Grand potential of free fermions on the stacked Lieb lattice with two types of bond at T = 1

The infinite stacked Lieb lattice has sites A, B and C in each cell (r₁,r₂,r₃). With a bare letter meaning cell 0, the bonds of type 1 are the translates of A–B, A–B(−1,0,0), A–C and A–C(0,−1,0); those of type 2 are the translates of A–A(0,0,1), B–B(0,0,1) and C–C(0,0,1). Spinless fermions hop with the one-particle matrix h, whose elements are −3 on type 1 and −1 on type 2, at zero chemical potential. With Boltzmann's constant 1, bound W = −T ln 2 − Ω, where Ω is the grand potential per site.

Bounds are rounded outwards (lower ones down, upper ones up), and the gaps between them come from the printed numbers.

Over h's eigenvalues ε, Ω = ⟨ε⟩/2 − T⟨ln 2cosh(ε/2T)⟩. So W is the mean of g(x) = ln cosh((1/2)√x) over the spectrum of x = h². As a sum of T ln(1 + x/ν²) over Matsubara frequencies ν, g has derivatives of alternating sign. The absolute entries of h map the site weights (3, 2, 2) to (30, 22, 22), at most 11 times as much, so x ≤ 121.

Summing the squares in a row of hᵏ gives the diagonal of h²ᵏ.
At A, h²: 4×3² + 2×1² = 38; h⁴: 38² + 4×9² + 8×6² + 2×1² = 2058; h⁶: 4×153² + 2×111² + 20×27² + 8×9² + 2×1² = 133508; h⁸: 2058² + 4×756² + 8×576² + 2×220² + 4×162² + 24×108² + 4×81² + 8×54² + 8×12² + 2×1² = 9708154.
At B and C, h²: 2×3² + 2×1² = 20; h⁴: 20² + 6×9² + 4×6² + 2×1² = 1032; h⁶: 2×153² + 2×57² + 18×27² + 4×9² + 2×1² = 66764; h⁸: 1032² + 6×594² + 4×576² + 2×162² + 2×112² + 12×108² + 14×81² + 12×54² + 4×12² + 2×1² = 4854112.

For k = 0, 1, …, the moments mₖ = ⟨xᵏ⟩ begin 1, 26, 1374, 89012, 6472126, 508741596, 42286381404, 3663735276360. The means of (121 − x)xᵏ begin 95, 1772, 77242, 4298326, 274385650, 19271351712.

A Gauss, Radau or Lobatto rule replaces the spectrum by a few weighted nodes with the same moments up to order K, fixing none, one or both ends of x's range as nodes. The others are the roots of a polynomial that is orthogonal under the weight which vanishes at those ends. The rule integrates a Hermite interpolant of g, whose remainder has one sign, so rules with a node at 0 give lower bounds and the others upper bounds.
K = 1: Lobatto gives (95/121) g(0) + (26/121) g(121), so W ≥ 1.032.
   Gauss gives g(26), so W ≤ 1.863.
K = 2: Radau gives (349/687) g(0) + (338/687) g(687/13), so W ≥ 1.447.
   Radau gives 0.9282 g(1772/95) + (698/9723) g(121) ≈ 1.3733 + 0.3451, so W ≤ 1.719.
K = 3: Lobatto gives 0.4492 g(0) + 0.52514 g(43.590) + 0.02569 g(121) ≈ 0 + 1.3703 + 0.1235, so W ≥ 1.493.
   Gauss, from the roots of 349x² − 26644x + 213218, gives 0.70922 g(9.0832) + 0.29078 g(67.261) ≈ 0.61114 + 0.99091, so W ≤ 1.603.
K = 4: Radau, from the roots of 106609x² − 11493197x + 242391245, gives 0.3715 g(0) + 0.4709 g(28.77) + 0.15755 g(79.042) ≈ 0 + 0.9387 + 0.5912, so W ≥ 1.529.
   Radau, from the roots of x² − 64.666x + 393.12, gives 0.6387 g(6.793) + 0.3494 g(57.87) + 0.01190 g(121) ≈ 0.4351 + 1.0870 + 0.0572, so W ≤ 1.580.

Gaps are relative to the last row's midpoint, W ≈ 1.55, and some odd K are skipped.
K | W ≥ | W ≤ | gap/W
5 | 1.538 | 1.561 | 1.5%
6 | 1.545 | 1.557 | 0.77%
7 | 1.5478 | 1.5533 | 0.35%
8 | 1.5498 | 1.5525 | 0.17%
10 | 1.55090 | 1.55155 | 0.042%
12 | 1.55115 | 1.55133 | 0.012%
14 | 1.551209 | 1.551256 | 0.0030%
These rules and 14 exact moments took 0.3 s. The high-temperature series begins with about 3.250 − 7.156 + 30.91 − 170.6 ≈ −143.6, with growing terms. Over a range of T, K = 8 gives:
T | W ≥ | W ≤
4 | 0.723357 | 0.723358
2 | 1.159985 | 1.160014
1 | 1.5498 | 1.5525
1/2 | 1.799 | 1.823
1/4 | 1.931 | 1.986

Now reverse the hopping's sign on the B–B(0,0,1) bonds.
At A, h²: 4×3² + 2×1² = 38; h⁴: 38² + 4×9² + 4×6² + 2×1² = 1914; h⁶: 2×153² + 2×141² + 2×75² + 16×27² + 8×9² + 4×3² + 2×1² = 110180.
At B, h²: 2×3² + 2×1² = 20; h⁴: 20² + 6×9² + 2×1² = 888; h⁶: 2×141² + 6×27² + 2×21² + 12×9² + 4×3² + 2×1² = 46028.
At C, h²: 2×3² + 2×1² = 20; h⁴: 20² + 6×9² + 4×6² + 2×1² = 1032; h⁶: 2×153² + 2×57² + 10×27² + 12×9² + 2×1² = 61580.
The moments become 1, 26, 1278, 72596, 4527550, 302523036, …, first differing at m₂. With the same K for both models, it takes K = 7 to prove that this lowers Ω, by W ≥ 1.5541 against the old bound, W ≤ 1.5533.